Weighted cluster bounds for the Kondo lattice model on the chain at n = 1

Spin-½ electrons move on an infinite one-dimensional lattice. Each site i also has a localized spin ½, labelled i′. The bonds are j–(j+1). Each site has two bonds.

  H = −Σ_bonds t T_ij + Σ_sites J_K S_i·S_i′,

with T_ij = Σ_σ (c†_iσ c_jσ + h.c.) and S_i the spin at i. Here t = 1 and J_K = −4. There is n = 1 electron per site, and e is the ground-state energy per site. How well do clusters of 2 to 5 sites, and stars, bound e from below?

Bounds are rounded outwards (lower ones down, upper ones up), and levels are rounded down unless marked “about”. Unless stated otherwise, gaps and percentages come from the printed numbers.

Single bonds. Sharing each site's terms equally among its bonds writes H as a sum of two-site operators h.
  1 per cell: h = −T_12 − 2(S_1·S_1′ + S_2·S_2′). With N = 0 to 4 electrons the lowest levels are 0, −1.5, 0.5 − 0.5√33 ≥ −2.3723, −1.5 and 0.
The minima add, so e ≥ −2.3723.

Stars. Give each site its own terms and half of each of its bonds. Its neighbours then enter through a single orbital 2, with hopping ½√(Σt²).
  Σt² = 2 × 1², so h = −√0.5 T_12 − 4 S_1·S_1′, with lowest levels 0, −0.5 − 0.5√3 ≥ −1.3661, −1.8558, −0.5 − 0.5√3 ≥ −1.3661 and 0 for N = 0 to 4.
So e ≥ −1.8558.

Upper bounds come from trial states. Uncorrelated sites, filled at random so as to minimize just the on-site terms, have energy −1. A Fermi sea among frozen local spins (hardly any net spin) gives e ≤ −1.6776. Matrix-product states of bond dimension 16, 40 and 100 give e ≤ −1.7217, −1.7263 and −1.7275. A gap is the distance from a lower bound to −1.7275, relative to the energy −1 + 1.7275 = 0.7275 gained over the uncorrelated sites.

Anderson's clusters. Averaging a ground state over the lattice's symmetries keeps its energy and gives equivalent terms equal means. So if a cluster operator h has the same total coefficient, for each type of term, as one cell of H, then e = ⟨h⟩, which is at least the lowest level λ of h over all sectors of particle number and Sᶻ. Particle–hole symmetry makes a chemical potential unnecessary. A cluster's means refer to the lowest state of h, or to a mixture if there are several. The table gives the lower bound on e when each total is shared equally, and when the shares are optimized.
row | sites | bonds | largest sector | equal weights | optimized | gap | seconds
(a) | 0 1 2 | 2 | 56 | −1.9494 | −1.8558 | 18% | <0.1
(b) | 0 1 2 3 | 3 | 346 | −1.9223 | −1.8313 | 14% | 0.2
(c) | 0 1 2 3 4 | 4 | 2252 | −1.8532 | −1.7764 | 6.7% | 1
Optimized, (b) with 4 sites beats every equal-weight row.

Number the sites as listed, from 1. Row (a) has bonds 12 23. Its optimized weights round to
  h = −(T_12 + T_23)/2 − 4 S_2·S_2′.
With 0, 1, 2, … electrons the lowest levels are about 0.00, −1.37, −1.856, −1.856, −1.856, −1.37, 0.00. The proved minimum gives e ≥ −1.8558.

Row (b) has bonds 12 23 34. Its optimized weights round to
  h = −0.5(T_12 + T_34)/2 − 0.5 T_23 − 0.36(S_1·S_1′ + S_4·S_4′)/2 − 3.64(S_2·S_2′ + S_3·S_3′)/2.
The levels are about 0.00, −1.02, −1.61, −1.74, −1.831, −1.74, −1.61, −1.02, 0.00. The proved minimum gives e ≥ −1.8314. A separate certificate, not shown, has less rounded coefficients, and its own minimum over all particle numbers gives −1.8313.

Row (c) has bonds 12 23 34 45. In its certificate, h is the sum over rows of the coefficient times the average of the operators.
operators | equal share | mean at equal shares (uncertified) | optimized coefficient, rounded
T_ij, total −1:
  T_12, T_45 | 1/2 | 1.36 | −0.29
  T_23, T_34 | 1/2 | 1.03 | −0.71
S_i·S_i′, total −4:
  S_1·S_1′, S_5·S_5′ | 2/5 | 0.18 | −0.07
  S_2·S_2′, S_4·S_4′ | 2/5 | 0.15 | −2.27
  S_3·S_3′ | 1/5 | 0.16 | −1.66
The levels are about 0.00, −0.87, −1.38, −1.66, −1.755, −1.776, −1.755, −1.66, −1.38, −0.87, 0.00. The proved minimum gives e ≥ −1.7764. Equal weights let ⟨T_12⟩ exceed ⟨T_23⟩ by 0.33, and the optimum brings both to about 1.13.

Reweighting (c) gains 0.0768, or 61% of its gap at equal weights. By the unrounded bounds of separate runs, reweighting only S_i·S_i′ gives 49% of that gain and only T_ij gives 20%.

The gap 0.0489 of (c) splits among the terms of H by the difference of their uncertified means:
term | coefficient per site | mean in the bound | in the best trial state | part of the gap
T_ij | −1 | 1.1325 | 1.0613 | 0.071
S_i·S_i′ | −4 | 0.1610 | 0.1666 | −0.022

Result: −1.7764 ≤ e ≤ −1.7275, a gap of 6.7%. The lower bound comes from row (c), as worked above. The best mean-field energy found, −1.6776, is too high by 0.0499 to 0.0988.